The best order of 6 unequal ions in a linear harmonic trap

6 classical particles move on the x axis: 2 of kind A (charge q = 1, trap energy 0.5x²), 3 of kind B (charge q = 4, trap energy 2x²) and 1 of kind C (charge q = 6, trap energy 3x²). A pair at distance r adds qq′/r. Find the order in the ground state, and enclose its energy E₀.

Bounds, including the cost of other orders, are rounded outwards (lower ones down, upper ones up), and the closest rival's energy down and its slack up. Percentages come from the printed bounds.

Clusters first. Write each trap energy as kx²/2. The k total 20, so Lagrange's identity bounds the trap energy below by Σ_pairs kk′r²/40, and each pair can be minimized alone.
pair | number | energy | best r | minimum
AA | 1 | (1/40)r² + 1/r | 2.714 | 0.5526
AB | 6 | (1/10)r² + 4/r | 2.714 | 2.2104
AC | 2 | (3/20)r² + 6/r | 2.714 | 3.3156
BB | 3 | (2/5)r² + 16/r | 2.714 | 8.8417
BC | 3 | (3/5)r² + 24/r | 2.714 | 13.2625
So E₀ ≥ 86.75. The sum of a triple's three such pair energies has the minimum (certified as below) ABA 5.269 (×3), ACA 7.500 (×1), ABB 14.208 (×6), ACB 19.853 (×6), BBB 29.595 (×1), BCB 38.989 (×3). Each pair lies in 4 triples, and dividing the total by 4 gives E₀ ≥ 93.55. The 15 clusters of 4, divided by 6, give 99.42. The 6 clusters of 5, divided by 4, give 104.25.

In a fixed order each pair energy is convex in x′ − x, so it lies above its tangent at trial positions, a constant force qq′/r². The particles then decouple. With G the net force on one from the others, minimizing kx²/2 − Gx gives E ≥ E_trial − Σ (kx − G)²/(2k) for that whole order. Take ABBCBA at −3.56, −2.3, −0.89, 0.63, 2.26, 3.53. For each later particle, a row gives the distance, the pair energy and the force on that particle.
A₁ | 1.26, 3.1746, 2.5195 | 2.67, 1.4981, 0.5611 | 4.19, 1.432, 0.3418 | 5.82, 0.6873, 0.1181 | 7.09, 0.141, 0.0199
B₂ | 1.41, 11.3475, 8.0479 | 2.93, 8.1911, 2.7956 | 4.56, 3.5088, 0.7695 | 5.83, 0.6861, 0.1177
B₃ | 1.52, 15.7895, 10.3878 | 3.15, 5.0794, 1.6125 | 4.42, 0.905, 0.2047
C₄ | 1.63, 14.7239, 9.0331 | 2.9, 2.069, 0.7134
B₅ | 1.27, 3.1496, 2.48
particle | G | kx | slack
A₁ | −3.5604 | −3.56 | 8.0×10⁻⁸
B₂ | −9.2112 | −9.2 | 1.6×10⁻⁵
B₃ | −3.596 | −3.56 | 0.00016
C₄ | 3.7787 | 3.78 | 1.4×10⁻⁷
B₅ | 9.0532 | 9.04 | 2.2×10⁻⁵
A₆ | 3.5357 | 3.53 | 1.6×10⁻⁵
The rows' pair energies sum to 6.933 + 23.7335 + 21.7739 + 16.7929 + 3.1496, and the trap adds 36.1374. The minimum for ABBCBA is therefore in [108.5200, 108.5203].

trial for ABBCBA | lower | upper | gap/E₀
equal spacing 1.4 from −3.6, matched to the equilibrium | 104.4 | 109.4 | 4.6%
equilibrium rounded to 0.1 | 108.15 | 108.58 | 0.40%
equilibrium rounded to 0.01 | 108.52001 | 108.52023 | 0.00020%
equilibrium rounded to 0.001 | 108.520093 | 108.520170 | 7.1×10⁻⁵%
Measured from the final upper bound, the cluster bounds leave 20%, 14%, 8.4% and 3.9%.

The closest rival, AABCBB, taken at −3.7, −2.94, −1.87, −0.29, 1.24, 2.72, has the unbalanced forces −0.003, −0.031, 0.141, −0.177, 0.035, 0.055, so it can't go below its energy less its slack, 108.935 − 0.007 = 108.928. Certifying all 30 orders (up to reflection) at their equilibria, in interval arithmetic, took 0.03 s. The table has the lowest 14 and the highest two.
rank | order | spacings | E, at least
1 | ABBCBA | 1.26, 1.41, 1.52, 1.63, 1.27 | 108.520162
2 | AABCBB | 0.76, 1.07, 1.57, 1.53, 1.48 | 108.935
3 | AABBCB | 0.76, 1.06, 1.36, 1.52, 1.71 | 109.146
4 | ABBBCA | 1.26, 1.40, 1.31, 1.56, 1.50 | 109.270
5 | ABBCAB | 1.26, 1.41, 1.51, 1.12, 1.02 | 109.342
6 | ABACBB | 1.25, 0.96, 1.09, 1.53, 1.48 | 109.385
7 | AACBBB | 0.78, 1.28, 1.53, 1.32, 1.47 | 109.396
8 | ABCBAB | 1.27, 1.63, 1.51, 0.93, 0.99 | 109.436
9 | ABCABB | 1.27, 1.62, 1.05, 0.90, 1.46 | 109.60
10 | ABABCB | 1.24, 0.94, 0.90, 1.50, 1.71 | 109.69
11 | ABBACB | 1.25, 1.39, 0.89, 1.05, 1.70 | 109.76
12 | ACBBAB | 1.50, 1.56, 1.30, 0.92, 0.98 | 110.20
13 | AABBBC | 0.75, 1.06, 1.34, 1.30, 1.60 | 110.22
14 | BABCAB | 0.99, 0.93, 1.50, 1.12, 1.02 | 110.26
29 | BBBAAC | 1.46, 1.29, 0.84, 0.52, 1.06 | 112.05
30 | BBAABC | 1.44, 0.83, 0.49, 0.83, 1.57 | 112.40
The first equilibrium's energy is at most 108.520163. So 108.520162 ≤ E₀ ≤ 108.520163, and the ground state is ABBCBA. Any inequivalent order costs at least 0.41 more, about 0.38% of E₀.